Density-matrix conditions for a ring of 11 sites with bonds to first and second neighbours in the Hubbard model

The 11 sites have one orbital each, and the 22 bonds are 1–2–…–11, 1–3, 1–10, 1–11, 2–4, 2–11, 3–5, 4–6, 5–7, 6–8, 7–9, 8–10 and 9–11. The Hamiltonian is H = −t Σ hᵢⱼ + U Σ nᵢ↑nᵢ↓, where hᵢⱼ = Σσ (c†ᵢσ cⱼσ + h.c.) hops along a bond. Here t = 1 and U = 8, so energies are in units of t.

We bound E₀, the lowest energy of this finite lattice model with 10 electrons and any spin, by minimizing ⟨H⟩ under conditions that every two-electron density matrix obeys. The dual solutions are verified in interval arithmetic.

Bounds are rounded outwards (lower ones down, upper ones up). Gaps, gains and their percentages come from the printed numbers.

The one-electron levels are −4, −2.513 (twice), 0.236 (twice), 0.479 (twice), 1.594 (twice) and 2.204 (twice), so 10 free electrons close a shell below a gap of 0.243. The best determinant found, which breaks spin symmetry with |n↑ − n↓| up to 0.91, gives E₀ ≤ −5.916 and a Lanczos vector of spin 0 over 213,444 determinants gives E₀ ≤ −7.869, a correlation energy of 1.953.

Averaged over spin rotations and the 22 permutations of the sites that preserve H, the one- and two-electron density matrices have 222 distinct entries, which fix ⟨H⟩ and are tied by ⟨Σnᵢ⟩ = 10 and ⟨c†c(Σnᵢ − 10)⟩ = 0. Condition D asks for ⟨A†A⟩ ≥ 0 for every combination A of products cc, which gives blocks of 66 singlet and 55 triplet pairs. Alone, it lets all 45 electron pairs take the ground state of two electrons with the one-body terms divided by 9. That energy is at least −0.8280 for a singlet and −0.7238 for a triplet, so E₀ ≥ 45×(−0.8280) = −37.2600. This puts 8.85 electrons in one orbital.

Q does the same for c†c†, and G for c†c less a constant, with 121 charge and 121 spin operators. T1 and T2 ask for ⟨A†A + AA†⟩ ≥ 0 with A made of ccc or of c†cc, in which three-electron terms cancel. Here their terms lie on at most two sites or on one of the 44 connected triples. Symmetry splits the blocks further.

conditions | largest block | seconds | E₀ ≥ | gap/correlation energy
DQ | 36 | 0.3 | −13.105 | 268%
DG | 61 | 1 | −10.194 | 119%
DQG | 61 | 1.0 | −10.109 | 115%
DQG + T1 | 99 | 1.9 | −9.654 | 91%
DQG + T2 terms within a bond | 72 | 1.3 | −10.061 | 112%
DQG + T2 terms on any two sites | 171 | 3.0 | −9.665 | 92%
DQG + T1 + T2 | 303 | 15 | −9.151 | 66%

The optima found violate the missing conditions by these lowest eigenvalues, for A with a unit vector of coefficients over distinct products of spin orbitals.

optimum | Q (singlet, triplet) | G (charge, spin) | T1 (spin ½, 3/2) | T2 (spin ½, 3/2)
D | −3.7, −3.7 | −6.9, −35 | −3.2, −2.5 | −16, −15
DQ | imposed | −0.67, −0.73 | −0.14, −0.073 | −0.71, −0.73
DG | −0.078, −0.019 | imposed | −0.066, −0.043 | −0.095, −0.055
DQG | imposed | imposed | −0.059, −0.040 | −0.092, −0.062
DQG + T1 | imposed | imposed | imposed | −0.043, −0.046

A most violated T2 operator at the DQG optimum has 0.02%, 67.49% and 32.49% of its weight on one, two and three sites. Of the 0.958 that T1 and T2 gain together, T1 alone brings 47% and T2 within bonds 5%. Taking one block out of DQG lowers its unrounded bound by 0.746 for D's singlets, 0.529 for G's spin block, 0.158 for G's charge block, 0.076 for Q's singlets, 0.003 for Q's triplets and 0.002 for D's triplets. Some of the uncertified optimal moments compare with the symmetry-averaged trial state's as follows.

moment | DQ | DQG | all five | trial state
⟨n₁↑n₁↓⟩ | 0.012 | 0.027 | 0.037 | 0.043
⟨h₁₂⟩ | 0.502 | 0.519 | 0.489 | 0.382
⟨h₁₃⟩ | 0.790 | 0.615 | 0.640 | 0.679
⟨S₁·S₂⟩ | −0.243 | −0.139 | −0.122 | −0.072
⟨S₁·S₃⟩ | −0.558 | −0.176 | −0.228 | −0.293
natural occupation 4 | 1.279 | 1.070 | 1.116 | 1.299
natural occupation 5 | 1.279 | 1.070 | 1.116 | 1.299
natural occupation 6 | 0.634 | 0.843 | 0.773 | 0.650
natural occupation 7 | 0.634 | 0.843 | 0.773 | 0.650

As the electron number N varies, the first three rungs give these lower bounds.

N | best determinant | trial spin | E₀ ≤ | DQ | DG | DQG | last gap/correlation energy
6 | −11.684 | 0 | −14.393 | −16.500 | −14.755 | −14.676 | 10%
7 | −10.319 | 1/2 | −12.967 | −16.541 | −14.435 | −14.299 | 50%
8 | −9.139 | 0 | −11.625 | −15.818 | −13.527 | −13.343 | 69%
9 | −7.792 | 1/2 | −10.010 | −14.766 | −12.199 | −12.060 | 92%
10 | −5.916 | 0 | −7.869 | −13.105 | −10.194 | −10.109 | 115%
11 | −3.879 | 1/2 | −4.856 | −9.908 | −6.986 | −6.791 | 198%
12 | 2.202 | 0 | 0.813 | −4.183 | −2.437 | −1.431 | 162%